Moment hierarchy for the spin-1/2 anisotropic XY model on a six-coordinated hexagonal net, J = (1, 0.5, 0.8), η = −0.5

Spins 1/2 with Pauli matrices X, Y, Z sit on an infinite six-coordinated hexagonal net. Its 3D cell has six sites (A1 to A6), and A4(0,0,1) is A4 shifted by (0,0,1) cells. Each cell's 18 bonds form three symmetry classes:
class 1, J₁ = 1: A1–A4(0,0,1), A1–A6, A2–A4, A2–A5(0,0,1), A3–A5, A3–A6(0,0,1) (making chains)
class 2, J₂ = 0.5: A1–A2(0,1,0), A1–A3(1,1,0), A2–A3(1,0,0), A4–A5(1,1,0), A4–A6(1,0,0), A5–A6(0,−1,0) (making triangles)
class 3, J₃ = 0.8: A1–A2, A1–A3, A2–A3, A4–A5, A4–A6, A5–A6 (making triangles)
H = Σ J (XᵢXⱼ + η YᵢYⱼ) counts each bond once, with η = −0.5. Bound the ground-state energy per site, e.

Bounds and proved ranges are rounded outwards (lower ends down, upper ends up). Gaps and percentages come from the printed numbers.

Let x₁, x₂, x₃ be the means of ⟨XX⟩ over each class and y₁, y₂, y₃ those of ⟨YY⟩ over each class. Then e = x₁ + 0.5 x₂ + 0.8 x₃ − 0.5 y₁ − 0.25 y₂ − 0.4 y₃. One bond splits into blocks with ZZ = −1 and 1, with levels −0.5, 0.5, −1.5, 1.5 in class 1; −0.25, 0.25, −0.75, 0.75 in class 2; −0.4, 0.4, −1.2, 1.2 in class 3. Term by term, e ≥ −1.5 − 0.75 − 1.2 = −3.4500.

Any state bounds e from above. These repeat a unit along the given cell vectors, perhaps with commuting or disjoint gates on top, so that interval arithmetic can evaluate them on the infinite lattice.
optimized unit | repeated by | e ≤
18 unentangled spins | (1,0,0) (0,1,0) (0,0,3) | −1.4333
18 spins with 54 commuting gates exp(−iθSᶻSᶻ), one a bond, in local axes | (1,0,0) (0,1,0) (0,0,3) | −1.4985
one 16-site and one 2-site cluster | (1,0,0) (0,1,0) (0,0,3) | −1.4850
one 16-site and one 2-site cluster joined by two 4-site and two 3-site gates | (1,0,0) (0,1,0) (0,0,3) | −1.4987

The matrix ⟨P†Q⟩ over any list of operators is positive semidefinite in every state. A ground state averaged over symmetries keeps its energy, so entries can be equated under translations and 12 point operations, and many vanish or coincide by spin symmetries and time reversal. Optimizing over the remaining entries, or moments, is a semidefinite program, whose dual certificate is verified in interval arithmetic. The list is centred on A1, with 1 included, and reach is the sum of an operator's sites' distances from the centre, in bonds. For example, with A1, A6, A2(0,1,0), A2 as sites 0 to 3, the matrix's real part includes
P \ Q | X₀ | X₁ | X₂ | iZ₀Y₂ | iZ₀Y₃
X₀ | 1 | x₁ | x₂ | y₂ | y₃
X₁ | x₁ | 1 | ⟨X₁X₂⟩ | 0 | 0
X₂ | x₂ | ⟨X₁X₂⟩ | 1 | −⟨Z₀Z₂⟩ | 0
iZ₀Y₂ | y₂ | 0 | −⟨Z₀Z₂⟩ | 1 | ⟨Y₂Y₃⟩
iZ₀Y₃ | y₃ | 0 | 0 | ⟨Y₂Y₃⟩ | 1

rung | operators added (how many) | moments | e ≥ | relative gap to −1.4987 | seconds
1 | X, Y, Z to reach 1 (21); H's own bond strings to reach 1 (12) | 30 | −1.9973 | 33% | <0.1
2 | X, Y, Z to reach 3 (249); H's own bond strings to reach 3 (68) | 1043 | −1.8516 | 24% | 0.8
3 | other Pauli strings on bonds to reach 2 (56) | 1264 | −1.6126 | 7.6% | 1
4 | X, Y, Z to reach 4 (561); H's own bond strings to reach 4 (100); other Pauli strings on bonds to reach 3 (238) | 4292 | −1.5961 | 6.5% | 26

Starting from rung 3's −1.6126, each group of operators is either dropped or extended by one shell, and the extensions' gains were used to choose rung 4:
operators | e ≥ if dropped | next reach (how many) | moments | e ≥ if extended
X, Y, Z | −1.7195 | 4 (561) | 1915 | −1.6004
H's own bond strings | −1.7158 | 4 (100) | 1654 | −1.6126
other Pauli strings on bonds | −1.8516 | 3 (238) | 3177 | −1.6012
Dropping other Pauli strings on bonds costs most, 0.239 or 210% of that rung's gap. Of the extensions that were run, that of X, Y, Z gains most, 0.0122 or 11% of that rung's gap.

Rung 4 raises the −3.4500 found by hand to −1.5961, with a separate certificate that isn't printed. So −1.5961 ≤ e ≤ −1.4987, which is 0.0654 to 0.1628 below the unentangled state's −1.4333. Minimizing and maximizing a mean under rung 3 and e ≤ −1.4987 bounds it too.
symmetry-averaged mean | rung 4, uncertified | best trial state | proved range
x₁ | −0.772 | −0.939 | −0.991 to −0.342
x₂ | −0.311 | −0.322 | −0.334 to −0.026
x₃ | −0.310 | −0.326 | not run
y₁ | 0.455 | 0.195 | not run
y₂ | 0.271 | 0.008 | not run
y₃ | 0.313 | 0.095 | −0.090 to 0.784
XX on A1–A4 (2 steps) | 0.294 | not run | −0.134 to 0.637
XX on A1–A5 (2 steps) | 0.295 | not run | −0.133 to 0.637
XX on A1–A6(1,0,0) (3 steps) | −0.565 | not run | −0.981 to 0.239
XX on A1–A1(1,0,0) (3 steps) | 0.563 | not run | not run
XX on A1–A2(0,1,1) (4 steps) | 0.569 | not run | not run

At other values of η, rung 3 and a state with commuting gates, its repeating unit and angles chosen afresh for each row, give these bounds, beside some of the rung's uncertified means:
η | e ≥ | e ≤ | relative gap | y₁ | y₂ | y₃ | XX on A1–A4
−1.1 | −2.6667 | −2.6385 | 1.1% | 0.95 | 0.93 | 0.94 | 0.05
−0.9 | −2.2442 | −2.2003 | 2.0% | 0.90 | 0.87 | 0.89 | 0.08
−0.7 | −1.8631 | −1.7725 | 5.1% | 0.76 | 0.69 | 0.71 | 0.16
−0.3 | −1.4880 | −1.4576 | 2.1% | 0.27 | 0.08 | 0.11 | 0.33
−0.1 | −1.4390 | −1.4360 | 0.21% | 0.08 | 0.02 | 0.03 | 0.33
0.3 | −1.4839 | −1.4570 | 1.8% | −0.25 | −0.05 | −0.08 | 0.33